8 repelling beads joined by 14 springs into a wheel with 7 spokes

Classical beads a to h move in three dimensions. Each of the springs ab, ac, ah, bc, bd, be, bf, bg, bh, cd, de, ef, fg, gh has the energy r²/2, and each of the 28 pairs of beads adds 1/r³, r being their distance. Springs can cross. Enclose the lowest energy E₀.

Bounds are rounded outwards (lower ones down, upper ones up), the best c down, and energies in other dimensions up. Unless stated otherwise, gaps come from the printed bounds.

For any w > 0, 1/r³ ≥ m(w) − wr²/2 with m = (5/2)(w/3)^(3/5), and equality at w = 3/r⁵. Giving each pair a weight w leaves Σ m(w) plus a quadratic form in the positions, with the matrix Ω = L − L(w), where L is the springs' graph Laplacian and L(w) that of the weights. So Ω ⪰ 0 proves E₀ ≥ Σ m(w).

Equal weights. The degrees are 3, 7, 3, 3, 3, 3, 3, 3, and det(λ − L) = λ(λ − 8)(λ³ − 10λ² + 31λ − 29)². Its lowest nonzero root, 1.753, must cover the eigenvalue 8w of L(w), so w = 0.2191 (rounded down) and E₀ ≥ 14.56.

Paths. There are 14, 14 pairs at graph distances D = 1, 2. Try w = c/D⁵. By Cauchy–Schwarz a pair's r² is at most D times the sum of r² along a shortest path, so it loads each spring there by c/D⁴, shared equally among such paths. The loads, divided by c, are
ab bc bd be bf bg bh: 1 + 3/16 = 1.1875
ac ah cd de ef fg gh: 1 + 1/16 = 1.0625
Loads up to 1 keep Ω ⪰ 0, so c ≈ 0.8421. The unrounded c gives m ≈ 1.1665, 0.1458 and E₀ ≥ 18.37. Testing Ω directly allows c = 0.8997, for 19.11.

Free weights. E is convex in the Gram matrix of the beads, so its minimum in 7 dimensions is easy to find, and its unrounded distances give the best w, here rounded down.
pairs | D | r | w | m | r in 3D
ab bc bd be bf bg bh | 1 | 1.331 | 0.718 | 1.06009 | 1.33–1.34
ac ah cd de ef fg gh | 1 | 1.246 | 0.997 | 1.29088 | 1.24
ad ag ce ch df eg fh | 2 | 2.123 | 0.0695 | 0.26113 | 2.06–2.19
ae af cf cg dg dh eh | 2 | 2.517 | 0.0296 | 0.15647 | 2.45–2.63
Ω has the diagonal 0.09, 1.974, 0.09, 0.09, 0.09, 0.09, 0.09, 0.09, and exact elimination finds only the positive pivots 0.09, 1.09, 0.01, 0.005, 0.005, 0.003, 0.003. So E₀ ≥ 19.379. Weights of 14 digits (<0.01 s) give 19.3915, and with the best of 150 descents in 3D,
19.3915 ≤ E₀ ≤ 19.3995.

Relative to the upper bound, the gap is 25% with equal weights, 5.3% with paths, 1.5% with the best c and 0.041% with free weights. The relaxed optimum spans 4 dimensions (numerically), with Σx² = 5.74, 5.74, 0.455, 0.455 along its principal axes. The trial has Σx² = 5.85, 5.85, 0.786. Of the gap, from unrounded values, 22.0% is the quadratic form Ω, and the tangents lose 78.0%, led by the rows of ad (37.2%), ae (31.1%) and ac (5.3%). The best energies found in 1D (40.1704) and in 2D (19.4803) obey the same bound.